How low can the lattice energy of rigid-ion ZrSTe be, over all crystal structures?

Ions are modelled as classical hard spheres with central point charges: Zr⁴⁺ of radius 0.75 Å, S²⁻ of radius 1.85 Å and Te²⁻ of radius 2.2 Å. Two ions that don't overlap have the energy Z_i Z_j/r, with r in Å, so the unit is e²/(4πε₀ Å), about 14.4 eV. The radii only define a model, which needn't reproduce a real compound. Bound E₀, the infimum of the Ewald energy per formula unit over all periodic arrangements with the composition ZrSTe, at any density and with any cell.

Bounds are rounded outwards (lower ones down, upper ones up), and the separate crystals' energies up. Gaps come from the printed bounds, as does the final percentage saved, which is rounded up.

Onsager spreads each charge over its ion's surface. By Newton's theorem no pair energy changes, and the total with the self-energies Z²/(2R) is a nonnegative field energy. So E₀ ≥ −(16/0.75 + 4/1.85 + 4/2.2)/2 ≈ −(21.3333 + 2.1622 + 1.8182)/2 ≥ −12.66. Shells of like sign may overlap, since that only lowers their repulsion. So the cations' shells can grow by δ if the anions' shrink by δ. The best δ solves 16/(0.75 + δ)² = 4/(1.85 − δ)² + 4/(2.2 − δ)², and δ = 0.85 gives E₀ ≥ −(16/1.6 + 4/1 + 4/1.35)/2 ≈ −(10 + 4 + 2.963)/2 ≥ −8.49.

The contact distances are Zr–Zr 1.5, Zr–S 2.6, Zr–Te 2.95, S–S 3.7, S–Te 4.05, Te–Te 4.4, and the radius ratios are 0.41 and 0.34. Each structure type (or its antitype) below has its free parameters tuned within a range and is shrunk until ions touch. Only the nearest shells are listed.
type | S around Zr | Te around Zr | touching, to 0.5% | volume (Å³) | E, at most
PbFCl (c/a = 1.64) | 4 at 2.94, 8 at 6.00 | 5 at 4.09–4.13, 1 at 4.44 | S–S, S–Te, Te–Te | 117 | −5.928
half-Heusler | 4 at 3.51, 12 at 6.72 | 4 at 3.51, 12 at 6.72 | S–Te | 133 | −5.746
The first is P4/nmm (origin choice 1) with a = 5.233 and c/a = 1.637, Zr at (0, 1/2, 0.157), S at (0, 0, 0), Te at (0, 1/2, 0.639). Separate crystals, (1/2) ZrS₂ (rutile type, −7.273 each) + (1/2) ZrTe₂ (rutile type, −6.116 each), give −6.694, which is lower.
The PbFCl type lies 2.562 above the better smearing bound. No shells overlap in it, so all of that is field energy.

More generally, replace each pair energy by a smooth h_ij(r) that is no larger beyond contact. If the matrix of Fourier transforms ĥ_ij(k) is positive semidefinite, the sum of h over all pairs and self-pairs is a sum of squares over k, so E₀ ≥ −[h_ZrZr(0) + h_SS(0) + h_TeTe(0)]/2. A semidefinite program takes h_ij as a Gaussian-smoothed pair energy plus a polynomial in r² times a Gaussian, and interval arithmetic verifies it. Its dual is the relaxed optimum, a set of neighbour shells (uncertified, and counted only above 0.02 neighbours) that no crystal need have. Gaps are relative to the best lattice energy found.
method | S touching Zr | Te touching Zr | h_ZrZr(0), h_SS(0), h_TeTe(0) | lower bound | gap | seconds (per Gaussian width)
ionic radii | – | – | 21.333, 2.162, 1.818 | −12.66 | 89% | –
shifted radii | – | – | 10.000, 4.000, 2.963 | −8.49 | 27% | –
degree 3 | 3.29 | 3.96 | 7.5084, 3.9270, 3.1189 | −7.278 | 8.7% | 1.6
degree 7 | 3.21 | 2.77 | 7.320, 3.858, 2.903 | −7.041 | 5.2% | 1.5
degree 15 | 3.15 | 2.67 | 7.281, 3.862, 2.882 | −7.013 | 4.8% | 4.3
degree 23 | 3.15 | 2.67 | 7.280, 3.862, 2.882 | −7.012 | 4.8% | 6.0
So −7.012 ≤ E₀ ≤ −6.694.

nearest shells | relaxed optimum | PbFCl type
Zr around Zr | 10.3 at 4.93, 4.39 at 6.07 | 4 at 4.57, 4 at 5.23
S around Zr | 3.15 at 2.60, 10.7 at 5.18 | 4 at 2.94, 8 at 6.00
Te around Zr | 2.67 at 2.95, 8.14 at 5.54 | 5 at 4.09–4.13, 1 at 4.44
S around S | 6.13 at 3.70, 10.1 at 5.65 | 4 at 3.70, 4 at 5.23
Te around S | 8.34 at 4.05, 1.2 at 6.02 | 4 at 4.05, 4 at 6.07
Te around Te | 1.63 at 4.40, 10.8 at 6.39 | 4 at 4.40, 4 at 5.23
Without the hard cores between like charges, the bound falls to −7.603, and the optimum has S–S pairs at 2.63, S–Te pairs at 3.12 and Te–Te pairs at 3.61.

So forming ZrSTe from the separate crystals above can save at most 4.8% of their lattice energy.